Relaxation rate of a kinetically constrained spin chain

In equilibrium the sites of an infinite chain independently hold 0 or 1, with probabilities 1/4 and 3/4. Site i is redrawn at rate 1 in the surroundings 0·11, 1·00, 1·01, 1·11 (the dot is site i), and is frozen otherwise. Bound the generator's gap Δ.

All bounds are rounded outwards (lower ones down, upper ones up). The percentage width comes from the printed bounds.

Minus the generator is H = Σhᵢ, where hᵢ = g(1 − average over site i), and the rate g depends on the context, which is written with a dot for that site. A site with 11 on its right is always mobile, so that string can spread to free any site, and only constants are invariant.

On 2 free sites (in parentheses) between fixed ones, the nonzero blocks of H are
0(00,01,10,11)11: [[3,−3,0,0], [−1,4,0,−3], [0,0,3,−3], [0,−1,−1,2]]/4, eigenvalues 0, 1/2, 1, 3/2
0(01,11)10 (and 4 more with this spectrum): [[3,−3], [−1,1]]/4, eigenvalues 0, 1
1(00,10,11)00 (and 1 more with this spectrum): [[3,−3,0], [−1,4,−3], [0,−1,1]]/4, characteristic polynomial x(16x² − 32x + 13), eigenvalues 0, (4 − √3)/4, (4 + √3)/4
1(00,01,10,11)11: [[6,−3,−3,0], [−1,4,0,−3], [−1,0,4,−3], [0,−1,−1,2]]/4, eigenvalues 0, 1 (×2), 2

On 3 free sites, the slowest blocks of H are
0(000,001,010,011,100,101,110,111)11: [[3,−3,0,0,0,0,0,0], [−1,4,0,−3,0,0,0,0], [0,0,3,−3,0,0,0,0], [0,−1,−1,5,0,0,0,−3], [0,0,0,0,6,−3,−3,0], [0,0,0,0,−1,4,0,−3], [0,0,0,0,−1,0,4,−3], [0,0,0,−1,0,−1,−1,3]]/4, characteristic polynomial x(x − 1)²(256x⁵ − 1536x⁴ + 3392x³ − 3360x² + 1449x − 216), eigenvalues 0, 0.323, 0.566, 1 (×2), 1.23, …
0(010,011,100,110,111)00 (and 1 more with this spectrum): [[3,−3,0,0,0], [−1,4,0,0,−3], [0,0,3,−3,0], [0,0,−1,4,−3], [0,−1,0,−1,2]]/4, characteristic polynomial x(16x² − 28x + 9)(16x² − 36x + 17), eigenvalues 0, (7 − √13)/8, (9 − √13)/8, (7 + √13)/8, (9 + √13)/8
1(000,010,011,100,110,111)00 (and 1 more with this spectrum): [[3,0,0,−3,0,0], [0,3,−3,0,0,0], [0,−1,4,0,0,−3], [−1,0,0,4,−3,0], [0,0,0,−1,4,−3], [0,0,−1,0,−1,2]]/4, characteristic polynomial x(x − 1)(16x² − 32x + 9)(16x² − 32x + 13), eigenvalues 0, (4 − √7)/4, (4 − √3)/4, 1, (4 + √3)/4, …

A short certificate, checked exactly, is M = 0.07{h₁,h₂} + 0.25{h₂,h₃} + 0.28{h₃,h₄} + 0.4{h₄,h₅} + 0.29{h₁,h₃} + 0.28{h₂,h₄} + 0.43{h₃,h₅} + 0.4{h₁,h₄} + 0.6{h₂,h₅} + {h₁,h₅} + ΣᵢΣ_P aᵢ(P) Pᵢ ≥ 0, where h = ΣP, with one projector P for each context:
context | a₁, a₂, a₃, a₄, a₅ | 1 − Σa
0·11 | 0.08, 0.15, 0.3, 0.27, 0.16 | 0.04
1·00 | 0.02, 0.15, 0.3, 0.25, 0.24 | 0.04
1·01 | 0.01, 0.05, 0.35, 0.3, 0.25 | 0.04
1·11 | 0.08, 0.12, 0.4, 0.15, 0.21 | 0.04
The anticommutators have total weight 1 at each distance up to 4, as in H², and farther terms commute and have products ≥ 0. So the translates of M add up to at most H² − 0.04H, and Δ ≥ 0.04.

Upper bounds. A test function Σₓe^(ikx)uₓ gives Δ ≤ f/S, its Dirichlet form over its variance, per site. Below, [w] is 1 where the string w occurs and 0 elsewhere. For u = [01010] at k = π, f sums probability × rate × |change|² over one direction of each move that contributes: 0101(1→0)0 27/4096 × 1/4 × 1; 0101(1→0)11 243/16384 × 1/4 × 1. S is the Fourier sum of the covariances at all distances, and both come from unrounded values. The best few distinct bounds from each length of string, with k the best multiple of π/2 or π/3 for each u:
u | mean | covariance at distance 0, 1, … | k | S | f | Δ ≤
[0] | 1/4 | 3/16 | 0 | 3/16 | 9/64 | 3/4
[00] | 1/16 | 15/256, 3/256 | 0 | 21/256 | 63/1024 | 3/4
[11] | 9/16 | 63/256, 27/256 | 0 | 117/256 | 387/1024 | 43/52
[000] | 1/64 | 63/4096, 15/4096, 3/4096 | 0 | 99/4096 | 63/4096 | 7/11
[010] | 3/64 | 183/4096, −9/4096, 27/4096 | π | 255/4096 | 117/4096 | 39/85
[0101] | 9/256 | 0.0339, −81/65536, 351/65536, −81/65536 | π | 3249/65536 | 405/16384 | 180/361
[01010] | 9/1024 | 0.00871, −0.0000772, 0.00157, −0.0000772, … | π | 0.01263 | 351/65536 | 0.425
[010101] | 27/4096 | 0.00655, −0.0000435, 0.00119, −0.0000435, … | π | 0.009571 | 0.004635 | 0.485
Optimizing u on 2, 3, 7, 9 sites (2, 4, 64, 256 parameters, 0.2 s) gives Δ ≤ 0.710, 0.418, 0.295, 0.274 at k = 0, π, π, π.

Lower bounds. Let εₘ be the least nonzero level of m consecutive terms with the worst fixed boundary. Terms more than 2 apart commute, so their products are ≥ 0, and ‖h‖ ≤ 1. Squaring the block and adding its translates, as Knabe did, then gives Δ ≥ (mεₘ − 2²)/(m − 2), which no length below makes positive. More flexibly, a semidefinite program makes Σᵢⱼhᵢhⱼ/(m − |i − j|) − γΣhᵢ/m + Y⊗1 − 1⊗Y ≥ 0 on the block, where Y acts on the excited states of m − 1 terms, within each class of strings that they connect. Over all translates Y cancels and only distant products are missing, so H² ≥ γH and Δ ≥ γ.
m | largest matrix | εₘ ≥ | that boundary | unknowns in Y | γ | seconds
3 | 8 | 0.3232 | 0…11 | 23 | fails (≈ −0.053) | 0.03
4 | 16 | 0.2431 | 0…11 | 124 | 0.0744 | 0.07
5 | 32 | 0.2041 | 0…11 | 572 | 0.111 | 0.3
6 | 64 | 0.1813 | 0…11 | 2467 | 0.118 | 4
7 | 128 | 0.1667 | 0…11 | – | not run | 0.06
8 | 256 | 0.1568 | 0…11 | – | not run | 0.3

What mattered at m = 5. Each version of that inequality is limited by a worst block state (uncertified), whose products at distance 0, 1, … add up to about the best γ, in units of its energy. With Y = 0 it has 23, 27, 30, 10, 10% of its energy on successive terms, whereas Y forces equal shares.
version | % of its energy in the leading contexts | products by distance | γ
Y = 0 | 0·11: 69, 1·11: 26, 1·01: 4, 1·00: 1 | 1.000, −0.438, −0.701, 0.017, 0.007 | none
no products beyond distance 2 | 0·11: 51, 1·11: 26, 1·00: 20, 1·01: 3 | 1.0000, −0.4859, −0.4925 | 0.0215
full | 0·11: 83, 1·11: 13, 1·01: 3, 1·00: 1 | 1.000, −0.572, −0.345, 0.020, 0.009 | 0.111

So 0.118 ≤ Δ ≤ 0.274, a width of 57% of the upper bound.